A sum of squares for the XY model on an infinite chain with third-neighbour bonds

Each site has a spin ½ with Pauli matrices X, Y, Z, and a string is a product of these. H is the sum of h over all shifts of the site numbers. Enclose the ground-state energy per site, e₀, for
  h = 2X₁X₂ − X₁X₄ + 3Y₁Y₂ + 3Y₁Y₄

Bounds are rounded outwards (lower ones down, upper ones up). Unless stated otherwise, percentages come from the rounded numbers as printed.

Giving each term its own lowest eigenvalue, e₀ ≥ −9. The aim is to write the energy as a constant plus squares A†A, whose means cannot be negative. H is unchanged by shifts. Average the ground state over them, and write ≃ between operators that then have equal means. In A†A, two strings with real coefficients leave a cross term only if they commute, and a relative factor i reverses that. Take
  A₁ = 6 + 6Y₂Y₃ + 9Y₂Y₅ − 2iX₁Z₂Y₃ + Z₂Z₅ + 9Y₃Y₅
    A₁†A₁ = 239 + 234Y₂Y₃ + 216Y₂Y₅ + 12Z₂Z₅ + 216Y₃Y₅ + 24X₁X₂ + 36X₁X₂Y₃Y₅ − 18X₂X₅ ≃ 239 + 234Y₁Y₂ + 216Y₁Y₄ + 12Z₁Z₄ + 216Y₁Y₃ + 24X₁X₂ + 36X₁X₂Y₃Y₅ − 18X₁X₄
  A₂ = 6 + X₁X₂ − X₁X₄ + X₂X₃ + X₃X₄ − 6Y₁Y₃ − Z₁Z₄
    A₂² = 77 + 12X₁X₂ − 12X₁X₄ + 12X₂X₃ + 12X₃X₄ − 72Y₁Y₃ − 12Z₁Z₄ − 2Y₁Y₄ − 2Z₁X₂X₃Z₄ ≃ 77 + 36X₁X₂ − 12X₁X₄ − 72Y₁Y₃ − 12Z₁Z₄ − 2Y₁Y₄ − 2Z₁X₂X₃Z₄
  A₃ = 4 + 3X₁X₂ − 3X₂X₅ + 3Y₂Y₃ + X₃X₄ + 4iX₁Z₂Y₅ + 2Z₂Z₅
    A₃†A₃ = 64 + 24X₁X₂ − 24X₂X₅ + 24Y₂Y₃ + 8X₃X₄ + 16Z₂Z₅ − 2X₁X₅ + 6X₁X₂X₃X₄ + 36Y₂Y₅ − 6X₂X₃X₄X₅ − 24X₁X₂Y₃Y₅ + 4Z₂X₃X₄Z₅ ≃ 64 + 32X₁X₂ − 24X₁X₄ + 24Y₁Y₂ + 16Z₁Z₄ − 2X₁X₅ + 36Y₁Y₄ − 24X₁X₂Y₃Y₅ + 4Z₁X₂X₃Z₄
Let W = 2A₁†A₁ + 6A₂² + 3A₃†A₃, and compare it with the energy term by term:
operator | coefficient in W | in 180h
X₁X₂ | 2·24 + 6·36 + 3·32 = 360 | 360
X₁X₄ | 2·(−18) + 6·(−12) + 3·(−24) = −180 | −180
Y₁Y₂ | 2·234 + 3·24 = 540 | 540
Y₁Y₄ | 2·216 + 6·(−2) + 3·36 = 528 | 540
Z₁Z₄ | 2·12 + 6·(−12) + 3·16 = 0 | 0
Y₁Y₃ | 2·216 + 6·(−72) = 0 | 0
X₁X₂Y₃Y₅ | 2·36 + 3·(−24) = 0 | 0
Z₁X₂X₃Z₄ | 6·(−2) + 3·4 = 0 | 0
X₁X₅ | 3·(−2) = −6 | 0
1 | 2·239 + 6·77 + 3·64 = 1132 | 0
So 180h ≃ W − 1132 + 12Y₁Y₄ + 6X₁X₅. As ⟨W⟩ ≥ 0 and no string's mean exceeds 1 in size, e₀ ≥ (−1132 − 12 − 6)/180 = −115/18 ≥ −6.3889.

For an upper bound, take the state (unnormalized, with Z = 1 on ↑), repeated every two sites:
  −6i|↑↑⟩ − 7|↑↓⟩ + 7|↓↑⟩ − 6i|↓↓⟩ on sites 2 and 3, with ⟨X₂⟩ = ⟨X₃⟩ = 0, ⟨Y₂⟩ = 84/85, ⟨Y₃⟩ = −84/85, ⟨X₂X₃⟩ = −13/85, ⟨Y₂Y₃⟩ = −1
A term's mean is the product of its parts' means in the blocks. The terms of h and of its shift by 1 give e₀ ≤ [3·(−84/85)·(84/85) + 3·(−84/85)·(84/85) + 2·(−13/85) + 3·(−1) + 3·(84/85)·(−84/85)]/2 ≤ −6.0476.

Hence −6.3889 ≤ e₀ ≤ −6.0476, a gap of 5.6% of the trial energy's depth below the spectrum's mean (at 0). A ring of 12 sites gives −6.139 (uncertified). Of the unrounded lower bound's slack in that ring, in shares rounded to add up, the squares in turn hold 8%, 51%, 27%, and the leftover terms 14%.